Weighted clusters for the transverse-field Ising antiferromagnet on the ruby lattice with the diameters of its hexagons, J = (1, 1, 1), h = 1

Spins 1/2 with Pauli matrices X, Y, Z sit on the infinite ruby lattice with the diameters of its hexagons. Its 2D cell has six sites (A1 to A6), and A3(0,1) is A3 shifted by (0,1) cells. Each cell's 15 bonds form three symmetry classes:
class 1, J₁ = 1: A1–A4, A1–A5, A2–A3, A2–A6, A3–A6, A4–A5 (making triangles)
class 2, J₂ = 1: A1–A2, A1–A3(0,1), A2–A4(−1,0), A3–A5(−1,0), A4–A6(0,1), A5–A6 (making hexagons)
class 3, J₃ = 1: A1–A6(−1,1), A2–A5(−1,1), A3–A4(−1,−1) (diameters, making dimers)
H = Σ J ZᵢZⱼ − h Σ Xᵢ counts each bond once, with h = 1. Bound the ground-state energy per site, e.

Bounds are rounded outwards (lower ones down, upper ones up). Gaps and percentages come from the printed numbers.

Let z₁, z₂, z₃ be the means of ⟨ZZ⟩ over each class and x that of ⟨X⟩ over the sites. Then e = z₁ + z₂ + 0.5 z₃ − x. A site's X term anticommutes with its half of its bonds, of norm 2.5. Their squares add, so e ≥ −√(1² + 2.5²) ≥ −2.6926.

Any state bounds e from above. These repeat a unit along the given cell vectors, perhaps with commuting or disjoint gates on top, so that interval arithmetic can evaluate them on the infinite lattice.
optimized unit | repeated by | e ≤
18 unentangled spins | (1,1) (1,−2) | −1.9773
twelve spins with 30 commuting gates exp(−iθSᶻSᶻ), one a bond, in local axes | (1,0) (1,−2) | −1.9786
one 16-site and one 2-site cluster | (1,1) (1,−2) | −1.9790
one 16-site and one 2-site cluster joined by three 4-site and one 2-site gate | (1,1) (1,−2) | −1.9798

For Anderson's cluster bound, spread one cell's total couplings, 6 for z₁, 6 for z₂, 3 for z₃ and −6 for x, over the matching terms in a cluster, to make an operator W. Averaged over its symmetry copies, ⟨W⟩ = 6e in the ground state, so e ≥ λ/6 for its lowest eigenvalue λ. The weights can be tuned, and other terms added with weights that cancel over equivalent places, since neither changes that average. These are five of 38 clusters tried with tuned weights, each the best trade-off of bound and simplicity in its size range, except III, picked as a weaker contrast:
I, A1 with its five neighbours and two further sites: A1, A6(−1,1), A4, A5, A2, A3(0,1), A4(−1,0), A5(−1,1)
II, a square with two of its ten neighbours and four further sites: A1, A2, A5(−1,1), A6(−1,1), A3(0,1), A4(−1,0), A1(−1,0), A2(0,1), A5(−1,0), A6(0,1)
III, a class-3 bond with four of its eight neighbours and four further sites: A1, A6(−1,1), A4, A5, A2(−1,1), A3(−1,1), A2(1,0), A3(1,0), A4(−2,1), A5(−2,1)
IV, a class-1 bond with its seven neighbours and two further sites: A1, A4, A5, A3(0,1), A6(0,1), A2, A2(1,0), A3(1,1), A6(−1,1), A1(1,0), A4(−1,0)
V, a class-1 bond with its seven neighbours and three further sites: A1, A4, A5, A3(0,1), A6(0,1), A2(0,1), A2, A2(1,0), A3(1,1), A6(−1,1), A1(1,0), A4(−1,0)

The table has certified lower bounds on e, with the number of free weights in brackets. The gap is from a row's best bound to the best trial state's energy, relative to that energy's magnitude, 1.9798.
cluster | sites | bonds by class | equal weights | tuned weights | added pair terms | added three-site terms | gap | seconds
I | 8 | 3+6+3 | −2.1113 | −1.9954 (8) | −1.9919 (25) | −1.9824 (88) | 0.13% | 2
II | 10 | 6+6+3 | −2.1985 | −1.9944 (5) | −1.9917 (14) | −1.9824 (39) | 0.13% | 3
III | 10 | 8+4+1 | −2.1696 | −2.0628 (4) | −2.0628 (8) | −2.0628 (17) | 4.2% | 0.8
IV | 11 | 4+8+4 | −2.2112 | −1.9919 (11) | −1.9884 (53) | not run | 0.43% | 9
V | 12 | 6+8+4 | −2.1076 | −1.9907 (13) | −1.9883 (69) | not run | 0.43% | 28
On I, tuned weights close 88% of the gap from −2.1113, added pair terms 2.7% and added three-site terms 7.2%. The 8 sites of I beat the 10 of III by 0.0804.

Number the sites of I from 1 to 8. Each row's terms share its weight evenly.
for | terms | equal weight | mean in a ground state of that W | tuned weight
z₁ | 1–3, 1–4 | 4 | −0.442 | 4.07
z₁ | 3–4 | 2 | −0.079 | 1.93
z₂ | 1–5, 1–6 | 2 | −0.947 | 4.72
z₂ | 2–7, 2–8 | 2 | −0.935 | 0.65
z₂ | 5–7, 6–8 | 2 | −0.935 | 0.63
z₃ | 1–2 | 1 | −0.947 | 2.37
z₃ | 5–8, 6–7 | 2 | −0.935 | 0.63
x | 1 | −0.75 | 0.190 | −2.62
x | 2 | −0.75 | 0.256 | −0.94
x | 3, 4 | −1.5 | 0.789 | 0
x | 5, 6 | −1.5 | 0.256 | −1.86
x | 7, 8 | −1.5 | 0.257 | −0.58
Equal weights let x be 0.190 on site 1 but 0.789 on the equivalent site 3. Tuning gives these two terms the weights −2.6 and 0, and both means become 0.334 in a mixture of the tuned W's lowest states. With these rounded weights, interval Cholesky factorization proves W ≥ −11.9736, so e ≥ −1.9956. The table's −1.9954 comes from a separate certificate, with the weights tuned to seven decimals.

The best lower bound is the table's entry for I with added three-site terms, whose certificate isn't printed. So −1.9824 ≤ e ≤ −1.9798, which is 0.0025 to 0.0051 below the unentangled state's −1.9773. Diagonalizing 12 sites with periods (1,0) (1,−2) gives an uncertified −1.9786, which the upper bound rules out for the infinite lattice.
uncertified mean | optimum of cluster I | best trial state | difference × coefficient in e
z₁ | −0.3203 | −0.3195 | 0.0008
z₂ | −0.9008 | −0.9078 | −0.0070
z₃ | −0.9008 | −0.9078 | −0.0035
x | 0.3110 | 0.2986 | 0.0124
The last column adds up to 0.0027, which differs from cluster I's gap of 0.0026 owing to rounding.

Retuning cluster IV, without added terms, at other values of h gives these bounds, beside its uncertified means:
h | e ≥ | z₁ | z₂ | z₃ | x
0.25 | −1.8429 | −0.33 | −0.99 | −0.99 | 0.08
0.5 | −1.8718 | −0.33 | −0.98 | −0.98 | 0.15
0.75 | −1.9208 | −0.33 | −0.94 | −0.94 | 0.24
1.25 | −2.0870 | −0.32 | −0.82 | −0.82 | 0.43
1.5 | −2.2066 | −0.31 | −0.74 | −0.74 | 0.53
2 | −2.5112 | −0.28 | −0.58 | −0.58 | 0.68
Used as a trial state at another h, the original ground state has energy e + (−x)(h − 1), which can't be below that row's bound. Since e ≤ −1.9798, h = 1.25 gives x ≤ (−2.0870 + 1.9798)/(−0.25) ≤ 0.429 and h = 0.75 gives x ≥ (−1.9208 + 1.9798)/0.25 ≥ 0.236.